Weighted clusters for a compass-type model on the trellis lattice, K = (−1, −1, −1)

Spins 1/2 with Pauli matrices σ = (X, Y, Z) sit on the infinite trellis lattice (3³.4²). Its 2D cell has two sites (A1, A2), and A1(1,0) is A1 shifted by (1,0) cells. Each cell's five bonds form three symmetry classes:
class 1, K₁ = −1: x-bonds A1–A1(1,0), A2–A2(1,0) (making chains)
class 2, K₂ = −1: y-bond A1–A2; z-bond A1–A2(1,0) (making chains)
class 3, K₃ = −1: x-bond A1–A2(0,1) (making dimers)
H = Σ K σᵞᵢσᵞⱼ counts each bond once. Here γ is the bond's own axis. Bound the ground-state energy per site, e.

Bounds are rounded outwards (lower ones down, upper ones up). Gaps and percentages come from the printed numbers.

Let k₁, k₂, k₃ be the means of ⟨σᵞσᵞ⟩ over each class. Then e = −k₁ − k₂ − 0.5 k₃. A symmetry that permutes the bonds' axes permutes X, Y and Z with them, by a rotation that includes time reversal if the permutation is odd. A site's half of its bonds splits by axis into anticommuting sums, with norms (1.5, 0.5, 0.5) at A1. Their squares add, so e ≥ −√(1.5² + 0.5² + 0.5²) ≥ −1.6584.

Any state bounds e from above. These repeat a unit along the given cell vectors, perhaps with commuting or disjoint gates on top, so that interval arithmetic can evaluate them on the infinite lattice.
optimized unit | repeated by | e ≤
two unentangled spins | (1,0) (0,1) | −1.5 + 10⁻⁶
two spins with 5 commuting gates exp(−iθSᶻSᶻ), one a bond, in local axes | (1,0) (0,1) | −1.5821
one 16-site cluster | (4,0) (2,−2) | −1.5724
one 16-site cluster joined by three 4-site gates | (3,1) (2,−2) | −1.5828

For Anderson's cluster bound, spread one cell's total couplings, −2 for k₁, −2 for k₂ and −1 for k₃, over the matching terms in a cluster, to make an operator W. Averaged over its symmetry copies, ⟨W⟩ = 2e in the ground state, so e ≥ λ/2 for its lowest eigenvalue λ. The weights can be tuned, and other terms added with weights that cancel over equivalent places, since neither changes that average. These are five of 35 clusters tried with tuned weights, each the best trade-off of bound and simplicity in its size range, except III, picked as a weaker contrast:
I, A1 with its five neighbours: A1, A2(0,1), A2, A2(1,0), A1(1,0), A1(−1,0)
II, A1 with its five neighbours and two further sites: A1, A2(0,1), A2, A2(1,0), A1(1,0), A1(−1,0), A1(0,−1), A1(1,−1)
III, a square with two of its ten neighbours and two further sites: A1, A1(1,0), A2(1,1), A2(0,1), A1(0,1), A2(1,0), A1(1,−1), A2(0,2)
IV, A1 with four of its five neighbours and six further sites: A1, A2, A2(1,0), A1(1,0), A1(−1,0), A2(−1,0), A2(2,0), A1(2,0), A1(−2,0), A1(0,−1), A1(1,−1)
V, a triangle with six of its seven neighbours and three further sites: A1, A2, A2(1,0), A1(0,−1), A1(1,−1), A2(1,−1), A1(1,0), A1(−1,0), A2(−1,0), A2(2,0), A1(2,0), A1(−2,0)

The table has certified lower bounds on e, with the number of free weights in brackets. The gap is from a row's best bound to the best trial state's energy, relative to that energy's magnitude, 1.5828.
cluster | sites | bonds by class | equal weights | tuned weights | added pair terms | added four-site terms | gap | seconds
I | 6 | 3+4+1 | −1.6360 | −1.6070 (2) | −1.6070 (6) | −1.6031 (12) | 1.3% | 0.2
II | 8 | 4+4+3 | −1.6497 | −1.5885 (4) | −1.5875 (20) | not run | 0.30% | 0.5
III | 8 | 2+4+4 | −1.6597 | −1.6584 (1) | −1.6584 (5) | −1.6584 (11) | 4.8% | 0.4
IV | 11 | 8+8+2 | −1.6400 | −1.5840 (7) | −1.5839 (48) | not run | 0.069% | 16
V | 12 | 8+10+2 | −1.6173 | −1.5840 (8) | −1.5839 (57) | not run | 0.069% | 28
On IV, tuned weights close 98% of the gap from −1.6400 and added pair terms 0.17%. The 6 sites of I beat the 8 of III by 0.0553.

Number the sites of II from 1 to 8. Each row's terms share its weight evenly.
for | terms | equal weight | mean in a ground state of that W | tuned weight
k₁ | 1–5, 1–6 | −1 | 0.881 | −0.1
k₁ | 3–4 | −0.5 | 0.827 | −2.32
k₁ | 7–8 | −0.5 | 1.000 | 0.42
k₂ | 1–3, 1–4 | −1 | 0.224 | −1.05
k₂ | 3–6, 4–5 | −1 | 0.365 | −0.95
k₃ | 1–2 | −1/3 | 0.947 | 0
k₃ | 3–7, 4–8 | −2/3 | 0.901 | −1
Equal weights let k₁ be 0.827 on 3–4 but 1.000 on the equivalent 7–8. Tuning gives these two terms the weights −2.3 and 0.42, and both means become 0.937 in a mixture of the tuned W's lowest states. With these rounded weights, interval Cholesky factorization proves W ≥ −3.1772, so e ≥ −1.5886. The table's −1.5885 comes from a separate certificate, with the weights tuned to seven decimals.

That optimum still tells apart operators that the lattice makes equivalent. Added terms equalize the set below, the best of up to four tried, using one of the 16 further free weights.
added terms | mean beforehand | weight
X₂X₅, X₂X₆ | 0.953 | 0.4665
X₄X₇, X₃X₈ | 0.930 | −0.4665
The seven earlier weights are now −0.6738, −1.7649, 0.4387, −1.2266, −0.7734, −0.5335, −0.4665. With this rounding, W ≥ −3.1750, so e ≥ −1.5875, a gain of 0.0011.

The best lower bound is the table's entry for IV with added pair terms, whose certificate isn't printed. So −1.5839 ≤ e ≤ −1.5828. Diagonalizing 16 sites with periods (4,0) (1,−2) gives an uncertified −1.5829.

Retuning cluster IV, without added terms, at other values of K₃ gives these bounds, beside its uncertified means:
K₃ | e ≥ | k₁ | k₂ | k₃
−1.75 | −1.9423 | 0.96 | 0.14 | 0.96
−1.5 | −1.8220 | 0.96 | 0.15 | 0.96
−1.25 | −1.7025 | 0.95 | 0.16 | 0.95
−0.75 | −1.4666 | 0.93 | 0.18 | 0.93
−0.5 | −1.3507 | 0.92 | 0.20 | 0.92
0 | −1.1281 | 0.87 | 0.26 | 0.001
Used as a trial state at another K₃, the original ground state has energy e + (0.5 k₃)(K₃ + 1), which can't be below that row's bound. Since e ≤ −1.5828, K₃ = −0.75 gives k₃ ≥ (−1.4666 + 1.5828)/0.125 ≥ 0.929 and K₃ = −1.5 gives k₃ ≤ (−1.8220 + 1.5828)/(−0.25) ≤ 0.957.